Order of two Bloch levels at Γ in a body-centred cubic lattice with space group Im3̄m

A particle in the infinite continuum has H = −∇² + V, with

V = −C₁
C₁ = cos 2x cos y cos z + cyclic

Lengths are in units of a/2π and energies of (2πħ/a)²/2m, for a cube of side a. Reciprocal vectors G = (h, j, l) have integer entries with h + j + l even, and |G|² = h² + j² + l².

At Bloch vector k = (0, 0, 0), sector A is even under (x, y, z) → (−x, y, z) and (z, y, x), and odd under (x, −y, z). Sector B is even under (x, y, −z) and (x, −y, z), and odd under (−z, y, −x). Bound their lowest levels, E_A and E_B, and Δ = E_B − E_A. “+ cyclic” adds the two images, under x → y → z → x, of all the terms before it in its sum.

Bounds are rounded outwards (lower ones down, upper ones up). Percentages, and bounds on Δ for this V, come from the printed numbers.

Term by term, V ≥ v = −(1×3) = −3.

Sector A has symmetrized waves of kinetic energy 2, 4, 6, …, of which 15 are needed.

function | kinetic energy t | mean square
f₁ = cos x sin y + sin y cos z | 2 | 1/2
f₂ = cos 2x sin y cos z + cos x sin y cos 2z | 6 | 1/4
f₃ = cos x sin 2y cos z | 6 | 1/8
f₄ = cos 2x sin 2y + sin 2y cos 2z | 8 | 1/2
f₅ = cos 3x sin y + sin y cos 3z | 10 | 1/2
f₆ = cos x sin 3y + sin 3y cos z | 10 | 1/2
f₇ = cos 2x sin 2y cos 2z | 12 | 1/8
f₈ = cos 3x sin 2y cos z + cos x sin 2y cos 3z | 14 | 1/4
f₉ = cos 3x sin y cos 2z + cos 2x sin y cos 3z | 14 | 1/4
f₁₀ = cos 2x sin 3y cos z + cos x sin 3y cos 2z | 14 | 1/4
f₁₁ = sin 4y | 16 | 1/2
f₁₂ = cos 3x sin 3y + sin 3y cos 3z | 18 | 1/2
f₁₃ = cos 2x sin 4y + sin 4y cos 2z | 20 | 1/2
f₁₄ = cos 3x sin 3y cos 2z + cos 2x sin 3y cos 3z | 22 | 1/4
f₁₅ = cos 2x sin 4y cos 2z | 24 | 1/8

C₁f₁ = −(1/4) f₁ − (1/4) f₂ + (1/2) f₃ + (1/4) f₄ + (1/4) f₆ + (1/2) f₇ + (1/4) f₈ + (1/4) f₁₀
Vf₁ = 0.25 f₁ + 0.25 f₂ − 0.5 f₃ − 0.25 f₄ − 0.25 f₆ − 0.5 f₇ − 0.25 f₈ − 0.25 f₁₀
C₁f₃ = (1/8) f₁ + (1/8) f₂ + (1/8) f₅ + (1/8) f₆ + (1/8) f₉ + (1/8) f₁₀ + (1/8) f₁₁ + (1/8) f₁₂ + (1/8) f₁₃ + (1/8) f₁₄ + (1/8) f₁₅
Vf₃ = −0.125 f₁ − 0.125 f₂ − 0.125 f₅ − 0.125 f₆ − 0.125 f₉ − 0.125 f₁₀ − 0.125 f₁₁ − 0.125 f₁₂ − 0.125 f₁₃ − 0.125 f₁₄ − 0.125 f₁₅

So f₁ has energy θ = 2 + 0.25 = 2.25, and squared couplings (after normalization) w₂ = 0.25²/2 = 0.03125, w₃ = 0.5²/4 = 0.0625, w₄ = 0.25² = 0.0625, w₆ = 0.25² = 0.0625, w₇ = 0.5²/4 = 0.0625, w₈ = 0.25²/2 = 0.03125 and w₁₀ = 0.25²/2 = 0.03125. Orthogonal to f₁ and f₃, H ≥ t + v ≥ 4 − 3 = 1. So E = 0.99 is a lower bound if the Schur complement of H − E on f₁ and f₃ is nonnegative. Each other function lowers that by at most the product of its couplings over t + v − E, which leaves 1/2 × [[a, b], [b, c]], with
a = 1.26 − 0.03125/2.01 − 0.0625/4.01 − 0.0625/6.01 − 0.0625/8.01 − 0.0625/10.01 ≥ 1.204
c = 1.2525 − 0.0078125/2.01 − 0.03125/6.01 − 0.015625/10.01 − 0.015625/12.01 − 0.015625/14.01 − 0.015625/16.01 − 0.0078125/18.01 − (1/256)/20.01 ≥ 1.237
|b| = |−0.125 + 0.015625/2.01 − 0.03125/6.01 − 0.015625/10.01| ≤ 0.124
As a > 0 and ac ≥ b², E_A ≥ 0.99. From above, f₁ + u f₃ has energy (2.25 − 0.25 u + 1.5 u²)/(1 + 0.25 u²), and u = 0.13 gives E_A ≤ 2.24.

Sector B starts at t = 2, 4, 6, …, of which ten are needed.

function | t | mean square
g₁ = cos x cos y − cos y cos z | 2 | 1/2
g₂ = cos 2x − cos 2z | 4 | 1
g₃ = cos 2x cos y cos z − cos x cos y cos 2z | 6 | 1/4
g₄ = cos 2x cos 2y − cos 2y cos 2z | 8 | 1/2
g₅ = cos 3x cos z − cos x cos 3z | 10 | 1/2
g₆ = cos x cos 3y − cos 3y cos z | 10 | 1/2
g₇ = cos 3x cos 2y cos z − cos x cos 2y cos 3z | 14 | 1/4
g₈ = cos 3x cos y cos 2z − cos 2x cos y cos 3z | 14 | 1/4
g₉ = cos 2x cos 3y cos z − cos x cos 3y cos 2z | 14 | 1/4
g₁₀ = cos 4x cos y cos z − cos x cos y cos 4z | 18 | 1/4

C₁g₁ = −(1/4) g₁ − (1/4) g₂ + (1/4) g₃ − (1/4) g₄ + (1/4) g₅ − (1/4) g₆ + (1/4) g₇ + (1/4) g₉
Vg₁ = 0.25 g₁ + 0.25 g₂ − 0.25 g₃ + 0.25 g₄ − 0.25 g₅ + 0.25 g₆ − 0.25 g₇ − 0.25 g₉
C₁g₂ = −(1/2) g₁ − (1/2) g₃ + (1/2) g₇ + (1/2) g₈ + (1/2) g₁₀
Vg₂ = 0.5 g₁ + 0.5 g₃ − 0.5 g₇ − 0.5 g₈ − 0.5 g₁₀

Here θ = 2 + 0.25 = 2.25, and w₂ = 0.25²×2 = 0.125, w₃ = 0.25²/2 = 0.03125, w₄ = 0.25² = 0.0625, w₅ = 0.25² = 0.0625, w₆ = 0.25² = 0.0625, w₇ = 0.25²/2 = 0.03125 and w₉ = 0.25²/2 = 0.03125. Keeping g₁ and g₂, with E = 2.07 below 6 − 3:
a = 0.18 − 0.03125/0.93 − 0.0625/2.93 − 0.125/4.93 − 0.0625/8.93 ≥ 0.092
c = 3.86 − 0.125/0.93 − 0.25/8.93 − 0.125/12.93 ≥ 3.687
|b| = |0.5 + 0.0625/0.93 − 0.0625/8.93| ≤ 0.561
As a > 0 and ac ≥ b², E_B ≥ 2.07. From above, g₁ + u g₂ has energy (2.25 + u + 8 u²)/(1 + 2 u²), and u = −0.14 gives E_B ≤ 2.19.

So far −0.17 ≤ Δ ≤ 1.2, which leaves the order open. Now let P project on a sector's n functions of least kinetic energy, listed above or not. Ritz's upper bound ignores the rest. Schur's lower bound keeps the couplings to them, but lowers V to −3 among them. Aronszajn's lowers W = V + 3 ≥ 0 to WP(PWP)⁻¹PW, and also bounds the second level, which Temple's inequality needs.

sector | n | Ritz (upper) | Schur | Aronszajn | Temple | (upper − best lower)/splitting | time
A | 1 | 2.25 | 0.99 | 0.99 | no bound | 2337% | 4 ms
A | 4 | 2.227 | 2.175 | 2.176 | 2.079 | 95% | 4 ms
A | 11 | 2.19429 | 2.19399 | 2.19400 | 2.19170 | 0.54% | 4 ms
A | 26 | 2.194048 | 2.194037 | 2.194037 | 2.193878 | 0.020% | 6 ms
A | 59 | 2.19403807 | 2.19403805 | 2.19403805 | 2.19403782 | 3.7×10⁻⁵% | 10 ms
B | 1 | 2.25 | 0.90 | 0.94 | −215.24 | 2430% | 4 ms
B | 3 | 2.169 | 2.117 | 2.118 | 2.045 | 95% | 3 ms
B | 7 | 2.1444 | 2.1387 | 2.1387 | 2.1171 | 11% | 3 ms
B | 16 | 2.140162 | 2.140125 | 2.140125 | 2.139761 | 0.069% | 3 ms
B | 38 | 2.14013027 | 2.14013023 | 2.14013023 | 2.14012961 | 7.4×10⁻⁵% | 6 ms

Hence −0.05390784 ≤ Δ ≤ −0.05390778, and B is lower. Among all the levels at this k (uncertified), E_A is shared by bands 11 to 13 and E_B is shared by bands 9 and 10.

First-order perturbation theory gives Δ = 0, missing the splitting. Second order gives 2.25 − 0.09375/4 − 0.0625/6 − 0.0625/8 − 0.0625/10 − 0.0625/12 ≈ 2.1969 for A, which is provably too high, by about 5.3% of |Δ|. For B it gives 2.25 − 0.125/2 − 0.03125/4 − 0.0625/6 − 0.125/8 − 0.0625/12 ≈ 2.1484, which is provably too high, by about 15% of |Δ|.

With λV in place of V, the two unrounded second-order sums predict Δ ≈ −0.04844 λ².

λ | predicted | certified Δ
−1 | −0.0484 | [−0.0396, −0.0395]
0.25 | −0.00303 | [−0.00315, −0.00314]
0.5 | −0.0121 | [−0.0130, −0.0129]
1 | −0.0484 | [−0.0540, −0.0539]
2 | −0.194 | [−0.206, −0.205]
4 | −0.775 | [−0.384, −0.383]